A ground-state bootstrap for a spin-½ chain with XZX, XZ and X terms

Each site n ∈ ℤ has a spin ½, with Pauli matrices Xₙ, Yₙ, Zₙ, and

H = Σₙ [XₙZₙ₊₁Xₙ₊₂ − XₙZₙ₊₁ + 0.5 Xₙ].

Without a trial state, bound ⟨XₙZₙ₊₁⟩ and the energy per site, e, in every translation-invariant ground state.

Bounds are rounded outwards (lower ones down, upper ones up). Widths and percentages come from the printed bounds.

A ground state is stationary and no local operator A can lower its energy, so ⟨[H, A]⟩ = 0 and ⟨A†[H, A]⟩ ≥ 0. Here

[H, Xₙ] = 2i(−Xₙ₋₁Yₙ + Xₙ₋₁YₙXₙ₊₁),
[H, Yₙ] = 2i(0.5Zₙ + Xₙ₋₁Xₙ − ZₙZₙ₊₁ + Xₙ₋₂Zₙ₋₁Zₙ − Xₙ₋₁XₙXₙ₊₁ + ZₙZₙ₊₁Xₙ₊₂),
[H, Zₙ] = 2i(−0.5Yₙ + YₙZₙ₊₁ − Xₙ₋₂Zₙ₋₁Yₙ − YₙZₙ₊₁Xₙ₊₂).

A semidefinite program over locally translation-invariant density matrices on four spins gives only ⟨XₙZₙ₊₁⟩ ≥ −0.708. Each line adds one equation, or the real part of one inequality, rescaled and with its strings translated to the origin. It was picked for its gain and brevity, from up to 12 violated ones tried at that step. Its value at the previous optimum and the program's new bound follow.
- A = 2X₂ + 2iX₁Y₂ + X₁Z₂: ⟨7X₁ + 8Z₁ + 4X₁X₂ + 38X₁Z₂ − 8Z₁X₂ − 4X₁Y₂Y₃ − 18X₁Z₂X₃ − 4X₁Z₂Z₃ + 4X₁Z₂Z₃X₄⟩ ≥ 20 (was −26.87), and now ⟨XₙZₙ₊₁⟩ ≥ 0.004.
- A = X₁Y₂X₃: ⟨2X₁ − 2X₁X₂ − X₁Z₂X₃ + 2X₁Y₂Y₃X₄⟩ = 0 (was 2.55), and now ⟨XₙZₙ₊₁⟩ ≥ 0.126.
- A = 2X₂ + iX₁Y₂ + iY₁X₂: ⟨3X₁ − Z₁ − 2X₁X₂ + 8X₁Z₂ − 2Z₁Z₂ + 2X₁Z₃ + 2X₁X₂X₃ − 8X₁Z₂X₃ − 2X₁Z₂Z₃ + 2Z₁Z₂X₃⟩ ≥ 4 (was 2.51), and now ⟨XₙZₙ₊₁⟩ ≥ 0.146.
- A = X₁Y₂: ⟨2X₁ − 2X₁X₂ + X₁Z₂ − 2X₁Y₂Y₃ − 2X₁Z₂Z₃ + 2X₁Z₂Z₃X₄⟩ = 0 (was 0.90), and now ⟨XₙZₙ₊₁⟩ ≥ 0.167.

Starting afresh from ⟨XₙZₙ₊₁⟩ ≤ 0.708:
- A = Y₁X₂ − 2iZ₁X₂: ⟨5X₁ + 6X₁Z₂ + 12X₁Z₂X₃⟩ ≤ −4 (was 4.24), and now ⟨XₙZₙ₊₁⟩ ≤ 0.670.
- A = X₁Y₂: ⟨2X₁ − 2X₁X₂ + X₁Z₂ − 2X₁Y₂Y₃ − 2X₁Z₂Z₃ + 2X₁Z₂Z₃X₄⟩ = 0 (was 1.12), and now ⟨XₙZₙ₊₁⟩ ≤ 0.649.
- A = X₁Y₂X₃: ⟨2X₁ − 2X₁X₂ − X₁Z₂X₃ + 2X₁Y₂Y₃X₄⟩ = 0 (was −0.63), and now ⟨XₙZₙ₊₁⟩ ≤ 0.638.
- A = Y₁ + 2Y₁X₂ − 2iZ₁X₂: ⟨13X₁ + 4X₁X₂ + 12X₁Z₂ + 22X₁Z₂X₃ + 8X₁Z₂X₄ + 8X₁Z₂X₃X₄⟩ ≤ −8 (was −6.18), and now ⟨XₙZₙ₊₁⟩ ≤ 0.627.

Starting afresh from e ≤ 1.119:
- A = Y₂ − iX₁X₂: ⟨3X₁ + 8X₁Z₂ + 4X₁Y₂Y₃ − 10X₁Z₂X₃⟩ ≥ 4 (was −14.71), and now e ≤ 0.465.
- A = Y₁Y₂ − iY₁Z₂: ⟨2X₁ − 2Z₁ + X₁X₂ − 5X₁Z₂ + 2Z₁X₂ + 3X₁Z₂X₃ + 2X₁Z₂X₃X₄⟩ ≤ −1 (was 2.75), and now e ≤ 0.135.
- A = 2X₂ + iX₁Y₂ + X₁Z₂: ⟨X₁ + 2Z₁ + 2X₁X₂ + 10X₁Z₂ − 2Z₁X₂ − 2X₁Y₂Y₃ − 5X₁Z₂X₃ − 2X₁Z₂Z₃ + 2X₁Z₂Z₃X₄⟩ ≥ 5 (was −0.39), and now e ≤ −0.007.

The state may be averaged over complex conjugation and over the Pauli strings that commute with H, which settles many equations. With the remaining ones that fit the window (for single strings A within it), and the inequalities of all A on k adjacent spins, the bounds are as follows. Widths are those of e, relative to the estimate |e| ≈ 1.61891 from the trial state below.

spins | k | equations | ⟨XₙZₙ₊₁⟩ | e | width / |e| | time
3 | 1 | 1 | −0.668 to 0.708 | −1.651 to 0.418 | 128% | 0.06 s
4 | 2 | 6 | 0.270 to 0.580 | −1.620 to −0.841 | 48% | 0.08 s
5 | 3 | 28 | 0.55282 to 0.55375 | −1.61896 to −1.61873 | 0.014% | 2 s
6 | 3 | 120 | 0.55342 to 0.55366 | −1.61896 to −1.61885 | 0.0068% | 30 s

A matrix-product state of bond dimension 8 has ⟨XₙZₙ₊₁⟩ = 0.5535 and proves e ≤ −1.61891. On five spins:

conditions | ⟨XₙZₙ₊₁⟩
equations only | −0.593 to 0.578
equations, k = 1 | −0.346 to 0.578
equations, k = 2 | 0.308 to 0.564
equations, k = 3 | 0.55282 to 0.55375
e ≤ −1.61891 only | 0.5512 to 0.5561
equations, k = 3, e ≤ −1.61891 | 0.55344 to 0.55375

The interval from commutators, of width 0.00093, is 5.3 times narrower than the one from the trial energy, of width 0.0049. Without a trial state, the best bounds are 0.55342 ≤ ⟨XₙZₙ₊₁⟩ ≤ 0.55366 and −1.61896 ≤ e ≤ −1.61885. They come from the first table's row for six spins. The programs' certificates are not printed.